Weighted cluster bounds for the t–J model on a chain with four-rings and five sites per cell at n = 9/10

Spin-½ electrons move on an infinite one-dimensional lattice with sites A, B, C, D and E in each cell, and the operators c are projected so that no site is doubly occupied. Each cell's bonds, with the far end's cell offset in brackets, are of four types:
  α: A–B, A–D, B–E, D–E
  β: B–C, C–D
  γ: A–E(1)
  δ: B–D(1), D–B(1)
Coordination numbers are 3 for A and E, 5 for B and D, and 2 for C.

  H = Σ_bonds [−t T_ij + J(S_i·S_j − (1/4) n_i n_j)],

with T_ij = Σ_σ (c†_iσ c_jσ + h.c.), n_i = n_i↑ + n_i↓ and S_i the spin at i. Here t = 1 and J = 0.2. There are n = 9/10 electrons per site, or 9/2 per cell, and e is the ground-state energy per site. How well do clusters of 2 to 10 sites bound e from below?

Bounds are rounded outwards (lower ones down, upper ones up), and levels are rounded down unless marked “about”; a tiny safety margin can shift even round values. Unless stated otherwise, gaps and percentages come from the printed numbers.

Single bonds. Sharing each site's terms equally among its bonds writes H − μ Σ n_i, with μ = 3.2, as a sum of two-site operators h.
  α, 4 per cell (1 = A, 2 = B): h = −T_12 + 0.2 S_1·S_2 − 0.05 n_1 n_2 − (16/15) n_1 − 0.64 n_2. With N = 0 to 2 electrons the lowest levels are 0, −1.8759 and −143/75.
  β, 2 per cell (1 = B, 2 = C): h = −T_12 + 0.2 S_1·S_2 − 0.05 n_1 n_2 − 0.64 n_1 − 1.6 n_2. The levels are 0, −1.12 − 0.04√769 ≥ −2.2293 and −2.44.
  γ, 1 per cell (1 = A, 2 = E): h = −T_12 + 0.2 S_1·S_2 − 0.05 n_1 n_2 − (16/15)(n_1 + n_2). The levels are 0, −31/15 and −7/3.
  δ, 2 per cell (1 = B, 2 = D): h = −T_12 + 0.2 S_1·S_2 − 0.05 n_1 n_2 − 0.64(n_1 + n_2). The levels are 0, −1.64 and −1.48.
A cell has ⟨Σ n_i⟩ = 4.5, so e ≥ [4 × (−1.9067) + 2 × (−2.44) − 2.3334 + 2 × (−1.64) + 3.2 × 4.5]/5 ≥ −0.7441.

Upper bounds come from trial states. Uncorrelated sites, filled at random, have energy about −0.0729. A Fermi sea with one fixed spin direction on each site in a doubled cell (a net spin of 0.15 per site, densities that differ by up to 0.21 on equivalent sites) gives e ≤ −0.3559. Matrix-product states of bond dimension 16, 40 and 100 give e ≤ −0.4197, −0.4307 and −0.4347. A gap is the distance from a lower bound to −0.4347, relative to the energy −0.0729 + 0.4347 = 0.3618 gained over the uncorrelated sites.

Anderson's clusters. Averaging a ground state over the lattice's symmetries keeps its energy and gives equivalent terms equal means. The equivalent sites are A ~ E and B ~ D. So if a cluster operator h has the same total coefficient, for each type of term, as one cell of H − μ Σ n_i, then 5e − 4.5μ = ⟨h⟩, which is at least the lowest level λ of h over all sectors of particle number and Sᶻ. Each bound has its own best μ, and a cluster's means refer to a mixture of the lowest states of h with the right density. Several clusters (I, II, …) may share h, and then their λ add. In equal sharing, each of them counts once for every symmetric copy that it has per cell. The table gives the lower bound on e when each total is shared equally, and when the shares are optimized. Sites are named by position, so B1 is site B of cell 1.
row | sites | shape | bonds | largest sector | equal weights | optimized | gap | seconds
(a) | A0 B0 C0; A0 B0 E1; A0 B0 D1 | path; path; path | 1α 1β; 1α 1γ; 1α 1δ | 6 | −0.6854 | −0.6071 | 48% | 0.1
(b) | A0 B0 E1; B0 C0 D1 | path; path | 1α 1γ; 1β 1δ | 6 | −0.7019 | −0.6216 | 52% | <0.1
(c) | A0 B0 D1 E1; A0 B0 C0 D0 | 4-ring; 4-ring | 2α 1γ 1δ; 2α 2β | 12 | −0.6344 | −0.5402 | 29% | 0.1
(d) | A0 B0 C0 D1 E1 | 4-ring, one dangling site | 2α 1β 1γ 1δ | 30 | −0.5465 | −0.5414 | 29% | <0.1
(e) | A0 B0 C0 D0 B1 E1 | two 4-rings | 3α 2β 1γ 1δ | 90 | −0.5567 | −0.5174 | 23% | 0.2
(f) | A0 B0 C0 D0 B1 D1 E1 | three 4-rings | 4α 2β 1γ 2δ | 210 | −0.5042 | −0.5007 | 18% | 0.3
(g) | A0 B0 C0 D0 B1 C1 D1 E1 | four 4-rings | 4α 4β 1γ 2δ | 560 | −0.4910 | −0.4910 | 16% | 0.3
(h) | A0 B0 C0 D0 E0 B1 C1 D1 E1 | six 4-rings | 6α 4β 1γ 2δ | 1680 | −0.4933 | −0.4866 | 14% | 2
(i) | A0 B0 D0 A1 B1 C1 D1 E1 B2 | five 4-rings, one dangling site | 6α 2β 1γ 3δ | 1680 | −0.5120 | −0.4767 | 12% | 6
(j) | A0 B0 C0 D0 E0 A1 B1 C1 D1 E1 | eight 4-rings | 8α 4β 1γ 2δ | 4200 | −0.4943 | −0.4844 | 14% | 3
(k) | A0 B0 D0 A1 B1 C1 D1 E1 B2 D2 | five 4-rings, two dangling sites | 6α 2β 1γ 4δ | 4200 | −0.5163 | −0.4708 | 10% | 8
With equal weights (e), (h), (i), (j) and (k) each lose to some smaller cluster. Optimized, (h) with 9 sites beats every equal-weight row. At equal size, optimized (i) beats (h) and (k) beats (j) despite having fewer bonds.

Number the sites as listed, from 1. Row (b) has bonds α 12, γ 13 in I and β 12, δ 13 in II. Its optimized weights, at μ = 3.29, round to
  h on I = −4 T_12 − T_13 + 0.8 S_1·S_2 + 0.2 S_1·S_3 − 0.2 n_1 n_2 − 0.05 n_1 n_3 − 5.64 n_1 − 0.94 n_3 − 2.24 n_2.
  h on II = −2 T_12 − 2 T_13 + 0.4 S_1·S_2 + 0.4 S_1·S_3 − 0.1 n_1 n_2 − 0.1 n_1 n_3 − 2.54 n_1 − 1.8 n_3 − 3.29 n_2.
With 0, 1, 2, … electrons the lowest levels are about 0.00, −8.38, −9.684, −9.681 on I; 0.00, −5.47, −8.233, −8.230 on II. The proved minima give e ≥ [−9.6845 − 8.2327 + 3.29 × 4.5]/5 ≥ −0.6225. A separate certificate, not shown, has less rounded coefficients, and its own minima over all particle numbers give −0.6216.

Row (c) has bonds α 12 34, γ 14, δ 23 in I and α 12 14, β 23 34 in II. Its optimized weights, at μ = 2.7, round to
  h on I = −2.65(T_12 + T_34)/2 − T_14 − 2 T_23 + 0.57(S_1·S_2 + S_3·S_4)/2 + 0.2 S_1·S_4 + 0.4 S_2·S_3 − 0.72(n_1 n_2 + n_3 n_4)/2 − 0.05 n_1 n_4 − 0.1 n_2 n_3 − 3.37(n_1 + n_4)/2 − 3.55(n_2 + n_3)/2.
  h on II = −1.35(T_12 + T_14)/2 − 2(T_23 + T_34)/2 + 0.23(S_1·S_2 + S_1·S_4)/2 + 0.4(S_2·S_3 + S_3·S_4)/2 + 0.52(n_1 n_2 + n_1 n_4)/2 − 0.1(n_2 n_3 + n_3 n_4)/2 − 2.03 n_1 − 1.85(n_2 + n_4)/2 − 2.7 n_3.
The levels are about 0.00, −4.66, −7.70, −8.380, −8.375 on I; 0.00, −3.63, −6.08, −6.473, −6.475 on II. The proved minima give e ≥ [−8.3797 − 6.4751 + 2.7 × 4.5]/5 ≥ −0.5410. A separate certificate with less rounded coefficients gives −0.5402.

Row (f) has bonds α 12 14 57 67, β 23 34, γ 17, δ 26 45. In its certificate, at μ = 2.65, h is the sum over rows of the coefficient times the average of the operators.
operators | equal share | mean at equal shares (uncertified) | optimized coefficient, rounded
T_ij on α bonds, total −4:
  T_12, T_14 | 1/2 | 0.14 | −2.73
  T_57, T_67 | 1/2 | 0.23 | −1.27
S_i·S_j on α bonds, total 0.8:
  S_1·S_2, S_1·S_4 | 1/2 | −0.36 | 0.38
  S_5·S_7, S_6·S_7 | 1/2 | −0.38 | 0.42
n_i n_j on α bonds, total −0.2:
  n_1 n_2, n_1 n_4 | 1/2 | 0.79 | −0.63
  n_5 n_7, n_6 n_7 | 1/2 | 0.75 | 0.43
n_i on A and E, total −5.3:
  n_1 | 1/2 | 0.95 | −3.07
  n_7 | 1/2 | 0.92 | −2.23
n_i on B and D, total −5.3:
  n_2, n_4 | 1/2 | 0.84 | −2.76
  n_5, n_6 | 1/2 | 0.83 | −2.54
The terms that leave no choice add −2(T_23 + T_34)/2 − T_17 − 2(T_26 + T_45)/2 + 0.4(S_2·S_3 + S_3·S_4)/2 − 0.1(n_2 n_3 + n_3 n_4)/2 + 0.2 S_1·S_7 − 0.05 n_1 n_7 + 0.4(S_2·S_6 + S_4·S_5)/2 − 0.1(n_2 n_6 + n_4 n_5)/2 − 2.65 n_3.
The levels are about 0.00, −5.05, −8.86, −11.29, −13.15, −14.19, −14.429, −14.428. The proved minimum gives e ≥ [−14.4290 + 2.65 × 4.5]/5 = −0.5008. A separate certificate with less rounded coefficients gives −0.5007. Equal weights let ⟨T_57⟩ exceed ⟨T_12⟩ by 0.09, and the optimum brings both to about 0.17.

Reweighting (f) gains 0.0035, or 5.0% of its gap at equal weights. By the unrounded bounds of separate runs, reweighting only n_i gives 29% of that gain, only T_ij gives 29%, only n_i n_j gives 10% and only S_i·S_j gives 7%. Reweighting all but n_i gives 95%, all but T_ij gives 42%, all but n_i n_j gives over 99% and all but S_i·S_j gives 99%.

The gap 0.0660 of (f) splits among the terms of H by the difference of their uncertified means:
term | coefficient per site | mean in the bound | in the best trial state | part of the gap
T_ij on α bonds | −0.8 | 0.1739 | 0.1498 | 0.019
T_ij on β bonds | −0.4 | 0.1552 | 0.1338 | 0.009
T_ij on γ bonds | −0.2 | 0.0620 | 0.0978 | −0.007
T_ij on δ bonds | −0.4 | 0.3183 | 0.2453 | 0.029
S_i·S_j on α bonds | 0.16 | −0.2676 | −0.2009 | 0.011
S_i·S_j on β bonds | 0.08 | −0.2801 | −0.2643 | 0.001
S_i·S_j on γ bonds | 0.04 | −0.2469 | −0.2876 | −0.002
S_i·S_j on δ bonds | 0.08 | −0.1965 | −0.1152 | 0.007
Four smaller terms, not listed, make up −0.001.

Result: −0.4708 ≤ e ≤ −0.4347, a gap of 10%. The lower bound comes from row (k), by a separate certificate that is not shown. The best mean-field energy found, −0.3559, is too high by 0.0788 to 0.1149.